Ground-state energy of a 3:2 mixture of parallel dipoles with Z = 1 and 26 in 2 dimensions

Classical parallel dipoles of the species P and Q, with moments Z = 1 and 26, fill a plane in the proportions 3:2. The pair energy is Z_i Z_j/r³. The dipoles are normal to the plane, and there is one per unit area on average. Bound E₀, the infimum of the energy per formula unit P₃Q₂ over all periodic arrangements, with any cell.

Bounds are rounded outwards (lower ones down, upper ones up). Gaps and other differences come from the printed bounds.

Write 1/r³ = (2/√π) ∫ √τ exp(−τr²) dτ. Each Gaussian is nonnegative and so is its transform, so it contributes at least the larger of 0 and ½[605π/τ − 1355], from the mean density and ΣZ² = 1355. They cross at τ = (121/271)π. Integrating gives Onsager's smearing bound, E₀ ≥ (4π/3) × 1355 × (121/271)^(3/2) ≥ 1693.

A crystal with the energy ε per particle at density 1 has ερ^(3/2) at density ρ. Coexisting crystals at equal pressure then have the mean energy ⟨ε^(2/5)⟩^(5/2), so the table gives ε^(2/5). It has the pure crystals and the best compounds tried (overall or for this composition), whose free parameters are tuned within a range.
formula | structure type | if unmixed | change | value, at most
P | triangular | – | – | 1.81637
Q | triangular | – | – | 24.61394
PQ | checkerboard | 13.21516 | −0.15 | 13.06073
P₂Q | centred honeycomb | 9.41556 | −0.21 | 9.20142
P₂Q | double rows (b/a = 2) | 9.41556 | −0.21 | 9.20388
P₃Q | centred kagome | 7.51576 | −0.16 | 7.35822
P₄Q | squares in squares | 6.37588 | −0.22 | 6.15873
P₆Q | triangles in triangles | 5.07317 | −0.22 | 4.85168
The lowest combination with the right composition is (1/2) Q + (3/2) P₂Q, with E ≤ 1891.26. Here P₂Q is p6mm with a = 1.723, Q at (0, 0), P at (1/3, 2/3).

More generally, replace each pair energy by a smooth h_ij(r) that is no larger. If the matrix of Fourier transforms ĥ_ij(k) is positive semidefinite, the sum of h over all pairs and self-pairs is a sum of squares over k, so keeping k = 0 alone gives E₀ ≥ [Σ n_i n_j ĥ_ij(0)/5 − Σ n_i h_ii(0)]/2, where n = 3, 2. A semidefinite program takes h_ij as a Gaussian-smoothed pair energy plus a polynomial in r² times a Gaussian, and interval arithmetic verifies it. Its dual is the relaxed optimum, a set of neighbour shells (uncertified, and counted only above 0.02 neighbours) that no crystal need have. The table has the nearest shell of each kind of pair. Gaps are relative to the size of the upper bound.
method | P around P | Q around P | Q around Q | lower bound | gap | seconds (per Gaussian width)
Gaussians | – | – | – | 1693 | 10% | –
degree 3 | 2.93 at 1.33 | 4.06 at 1.06 | – | 1870.5 | 1.1% | 0.3
degree 7 | 0.12 at 0.63 | 3.43 at 1.04 | 5.13 at 1.66 | 1885.45 | 0.31% | 0.5
degree 15 | 0.11 at 0.70 | 3.38 at 1.03 | 4.79 at 1.65 | 1886.35 | 0.26% | 1.2
degree 25 | 0.11 at 0.68 | 3.37 at 1.03 | 4.81 at 1.65 | 1886.39 | 0.26% | 2.8
So 1886.39 ≤ E₀ ≤ 1891.26. For comparison, Q has 6 Q around Q at 1.63; P₂Q has 3 P around P at 0.99, 3 Q around P at 0.99 and 6 Q around Q at 1.72.

Do the species mix? For one species with Z = 1 at density 1, the same method proves an energy ε of at least 4.4463725 per particle. By scaling, a fully separated state, whatever its crystals, has E ≥ 5[Σ n (Z²ε)^(2/5)/5]^(5/2) ≥ 1977.22, and the pure crystals above give E ≤ 1977.23. The combination above is lower, so mixing saves between 85.96 and 90.84 per formula unit.